Casimir bounds for spins 2 and 5/2 on a polyhedron of 3 triangles, 3 quadrilaterals and 3 pentagons

Sites 1, 6, 10, 11 have spin s = 5/2; sites 2, 3, 4, 5, 7, 8, 9 have spin s = 2. H = Σ J Sᵢ·Sⱼ over 18 bonds:
J = 4 on 1–2, 1–3, 5–6, 6–7, 8–10, 9–10
J = 3 on 2–3, 2–5, 3–4, 3–9, 4–5, 4–8, 5–7, 7–8, 8–9
J = 2 on 1–11, 6–11, 10–11
Bound E₀, the lowest of its 1.0×10⁸ energies, by splitting H into solvable pieces.

Bounds are rounded outwards (lower ones down, upper ones up). Gaps, the slack and its shares come from the printed numbers.

If H is a sum of pieces, E₀ is at least the sum of their lowest eigenvalues. S(A) sums the spins on the sites A, so S(A)² = Σ s(s+1) + 2Σ Sᵢ·Sⱼ. Two such spins of sizes a and b, coupled to c (written a ⊗ b → c), have S(A)·S(B) = [c(c+1) − a(a+1) − b(b+1)]/2. Images are under the 3 symmetries generated by (1 6 10)(2 7 9)(3 5 8).

Minimizing each bond, E₀ ≥ −6×4×2×(5/2 + 1) − 3×2×(5/2)×(5/2 + 1) − 9×3×2×(2 + 1) = −382.5. That would need S₃·S(1,2,4,9) = −7 − 3×6 = −25, below its minimum −19.

A star is a site with some of its neighbours. A linear program shares the couplings among stars:
  1.5 S₃·S(1,2,4,9) ≥ −1.5×2×(17/2 + 1) = −28.5; likewise S₅·S(2,4,6,7) and S₈·S(4,7,9,10)
  2 S₁·S(2,3,11) ≥ −2×(5/2)×(13/2 + 1) = −37.5; likewise S₆·S(5,7,11) and S₁₀·S(8,9,11)
  1.5 S₂·S(1,3,5) ≥ −1.5×2×(13/2 + 1) = −22.5; likewise S₇·S(5,6,8) and S₉·S(3,8,10)
  1.5 S₄·S(3,5,8) ≥ −1.5×2×(6 + 1) = −21
  0.5 S₁·S(2,3) ≥ −0.5×(5/2)×(4 + 1) = −6.25; likewise S₆·S(5,7) and S₁₀·S(8,9)
Pairs in several pieces get their full J: 2 + 1.5 + 0.5 = 4 on 1–2, 1–3; 2×1.5 = 3 on 2–3, 2–5, 3–4 (and pairs equivalent by symmetry). So E₀ ≥ −3×28.5 − 3×37.5 − 3×22.5 − 21 − 3×6.25 = −305.25. No weights do better: ⟨Sᵢ·Sⱼ⟩ = −79/12 on 1–2, 6–7, 9–10; −71/12 on 1–3, 5–6, 8–10; −6.25 on 1–11, 6–11, 10–11; −53/12 on 2–3, 5–7, 8–9; −4 on 2–5, 3–9, 7–8; −14/3 on 3–4, 4–5, 4–8 obeys all such inequalities at this energy. But it makes S(1,2,3)² = 20.75 + 2×(−79/12 − 71/12 − 53/12) = −157/12, below its minimum 0.75.

Adding triangles:
  S₃·S(1,4,9) ≥ −2×(13/2 + 1) = −15; likewise S₅·S(2,4,6) and S₈·S(4,7,10)
  S₄·S(3,5,8) ≥ −2×(6 + 1) = −14
  2 S₁₁·S(1,6,10) ≥ −2×(5/2)×(15/2 + 1) = −42.5
  1.5 S(1,2,3)² ≥ 1.5×(1/2)×(3/2) = 1.125; likewise S(5,6,7)² and S(8,9,10)²
  S₂·S(1,5) ≥ −2×(9/2 + 1) = −11; likewise S₇·S(6,8) and S₉·S(3,10)
  S₃·S(4,9) ≥ −2×(4 + 1) = −10; likewise S₅·S(2,4) and S₈·S(4,7)
Pairs in several pieces get their full J: 3 + 1 = 4 on 1–2, 1–3; 3×1 = 3 on 2–5, 3–4 (and pairs equivalent by symmetry). Subtract the squares' s(s+1) terms, 9×6 + 4.5×8.75 = 93.375. So E₀ ≥ −3×15 − 14 − 42.5 + 3×1.125 − 3×11 − 3×10 − 93.375 = −254.5. Bicliques such as S(2,4)·S(3,5) gain nothing.

Any state's mean energy bounds E₀ from above. A collinear state with 3, 5, 8, 11 down frustrates 1–2, 6–7, 9–10 and gives −3×20 − 3×12.5 − 9×12 + 3×20 = −145.5. In a coupled state Sᵢ acts as gᵢS(A) (projection theorem), with g = 1 at first. Joining A to B adds the energy K times the product S(A)·S(B), where K = Σ J gᵢgⱼ over the bonds between them:
  Align S(1,6,10) to 15/2: g = 1/3.
  Align S(2,7,9) to 6: g = 1/3.
  Align S(3,5,8) to 6: g = 1/3.
  S(1,6,10) with S₁₁, 15/2 ⊗ 5/2 → 5: product (30 − 63.75 − 8.75)/2 = −21.25, K = 3×2×(1/3) = 2, energy −42.5; g scales by (63.75 − 21.25)/30 = 17/12 and −5/12.
  S(1,6,10,11) with S(2,7,9), 5 ⊗ 6 → 5: product (30 − 30 − 42)/2 = −21, K = 3×4×(1/3)×(17/36) = 17/9, energy −119/3; g scales by (30 − 21)/30 = 3/10 and 7/10.
  S(1,2,6,7,9,10,11) with S₄, 5 ⊗ 2 → 7: product (56 − 30 − 6)/2 = 10, K = 0, energy 0; g scales by (30 + 10)/56 = 5/7 and 2/7.
  S(1,2,4,6,7,9,10,11) with S(3,5,8), 7 ⊗ 6 → 1: product (2 − 56 − 42)/2 = −48, K = 3×4×(17/168)×(1/3) + 6×3×(1/6)×(1/3) + 3×3×(2/7)×(1/3) = 95/42, energy −760/7.
So E₀ ≤ −42.5 − 119/3 − 760/7 = −8011/42, with S = 1.

method | certified E₀ | relative gap to −202.08
18 bonds | ≥ −382.50 | 89%
+ 65 stars | ≥ −305.25 | 51%
+ 3 triangles | ≥ −254.50 | 26%
+ 3 bicliques | ≥ −254.50 | 26%
+ mixtures of S(A)², S(B)², S(A)·S(B) on pairs, ≤ 6 connected sites, stars or bicliques (0.3 s) | ≥ −225.98 | 12%
SDP, ⟨O†O⟩ ≥ 0 for O linear in the spins (19 moments, <0.1 s) | ≥ −249.51 | 23%
SDP, O quadratic (533 moments, 0.7 s) | ≥ −206.56 | 2.2%
collinear | ≤ −145.50 | 28%
coupled | ≤ −190.73 | 5.6%
matrix-product state (80 multiplets kept, S = 1, 4 s) | ≤ −202.08 | 0

Uncertified ⟨Sᵢ·Sⱼ⟩, averaged over images, in the matrix-product state (coupled state in brackets): −3.89 (−3.31) on 1–2, −2.70 (−1.62) on 1–3, −6.23 (−7.08) on 1–11, −2.07 (−2.67) on 2–3, −3.10 (−2.67) on 2–5, −4.34 (−4.57) on 3–4. The last split's slack, −202.08 + 254.5 = 52.42, divides among its pieces by how far their means in that state (from unrounded correlations) exceed their minima:
piece | mean | minimum | share with images
S₃·S(1,4,9) | −10.15 | −15 | 28%
1.5 S(1,2,3)² | 5.14 | 1.125 | 23%
S₂·S(1,5) | −7.0 | −11 | 23%
S₃·S(4,9) | −7.45 | −10 | 15%
2 S₁₁·S(1,6,10) | −37.4 | −42.5 | 10%
S₄·S(3,5,8) | −13.03 | −14 | 2%
Rounding makes the shares total 101%.